How strongly is ⁸⁸Sr–²⁰²Hg bound?

Let ρ = r/(4.4 Å) > 0 be the scaled separation in ⁸⁸Sr–²⁰²Hg, and u = 1/ρ. At rotational quantum number J, in cm⁻¹,

H = −B d²/dρ² + BJ(J + 1)u² + V, B = 0.01422, V = −103u⁶ − 4319u⁸ + 8178u¹⁰ − 5280u¹² + 1189u¹⁴.

B belongs to the reduced mass 61.25 daltons. V was fitted to counterpoise-corrected CCSD(T) energies in a diffuse triple-zeta basis from 3.6 to 12.6 Å (rms error 0.7% of the depth), so its coefficients are not the true long-range constants. The rounded numbers define H, whose continuum starts at 0.

Bound the lowest energy E at J = 0, and find the highest J at which H has a negative eigenvalue. All claims are about this model, not about experiment.

Bounds, including the tabulated min U and any figure marked "at least" or "at most", are rounded outwards (lower ones down, upper ones up). The percentages below come from the printed numbers.

V is lowest at u = 1.0097 (r = 4.358 Å), so E ≥ −335.507. The harmonic quantum there is 18.03. For any W(u), H = B(−d/dρ + W)(d/dρ + W) + U at J = 0, with U = V − 0.01422(W² + u² dW/du), so E ≥ min U. The wall 1189u¹⁴ keeps U bounded below only if W has degree at most 7, with a top coefficient of at most 290 in size. With a constant and one power, the bounds and their slack (the distance to the best upper bound below, −326.5506) are:

W | min U | slack/zero-point energy (8.96)
153 − 150u | −333.4 | 76%
152 − 150u² | −331.2 | 52%
152 − 150u³ | −329.0 | 27%
140.8 − 137u⁴ | −327.44 | 9.9%
102.4 − 98.9u⁵ | −328.2 | 18%
77 − 73u⁶ | −329.1 | 28%
58 − 54.7u⁷ | −329.8 | 36%

The best of these has U ≈ −281.9064 + 548.5962u⁴ + 7.7926u⁵ − 103.0000u⁶ − 4585.8952u⁸ + 8178.0000u¹⁰ − 5280.0000u¹² + 1189.0000u¹⁴, with minima −281.906 at u = 0, −327.420 at u = 1 and −327.435 at u = 1.18. Each row below adds the power for which the search found the highest bound (the time is for its last solution alone):

added | W | min U | slack | time
u⁷ | 151.68 − 156.9u⁴ + 8.84u⁷ | −327.17 | 6.9% | 300 ms
u | 76.469 + 171.161u − 307.32u⁴ + 63.8675u⁷ | −326.563 | 0.14% | 300 ms
u⁵ | −147.215 + 632.362u − 1382.945u⁴ + 1012.8704u⁵ − 110.9u⁷ | −326.5545 | 0.044% | 200 ms
u³ | −149.1627 + 511.4004u + 1167.7182u³ − 3505.0279u⁴ + 2230.2997u⁵ − 251.0567u⁷ | −326.5527 | 0.023% | 200 ms
u⁶ | −48.1782 + 29.0664u + 4326.8801u³ − 10056.3371u⁴ + 8043.8359u⁵ − 2422.6503u⁶ + 131.5542u⁷ | −326.5524 | 0.020% | 200 ms
u² | −144.766 + 1743.7727u − 7588.1482u² + 19616.4437u³ − 26209.9412u⁴ + 16957.7433u⁵ − 4619.28045u⁶ + 248.3455u⁷ | −326.5517 | 0.012% | 300 ms

From above, ρ^619 exp(−622.8ρ) has ⟨uⁿ⟩ = 1245.6ⁿ(1238 − n)!/1238!. Its kinetic energy is 4.45889 and ⟨V⟩ = −108.15704 − 4639.69285 + 9016.81871 − 5994.52014 + 1394.54649, so E ≤ −326.5459. With the same exponential, Ritz's method gives −326.5506 with ρ^618 to ρ^621. The dissociation energy of ⁸⁸Sr–²⁰²Hg thus lies in [326.5506, 326.5517] cm⁻¹, at least 97.3% of the well's depth. The harmonic level, min V plus half the quantum or −326.492, is too high by at least 0.058.

Rotation unbinds the pair once 0.01422J(J + 1) + U/u² ≥ 0 everywhere. With W = 0, V/u² ≥ −353.001, which rules out J ≥ 158. With W = 134.2u − 164.7u⁴,

U/u² ≈ −258.0054 + 637.9701u³ − 103.0000u⁴ − 4704.7330u⁶ + 8178.0000u⁸ − 5280.0000u¹⁰ + 1189.0000u¹² ≥ −347.2734,

and 0.01422·156·157 = 348.27624 rules out J ≥ 156. At J = 155, 60 powers of ρ give an energy of at most −1.68. So the last bound rotational level of ⁸⁸Sr–²⁰²Hg has J = 155.

Gaps and ratios use the printed bounds unless stated. Intermediate decimals and uncertified values are each rounded from full precision, but the harmonic level uses the printed min V and quantum. The final lower bound is that of the W with 8 adjustable terms.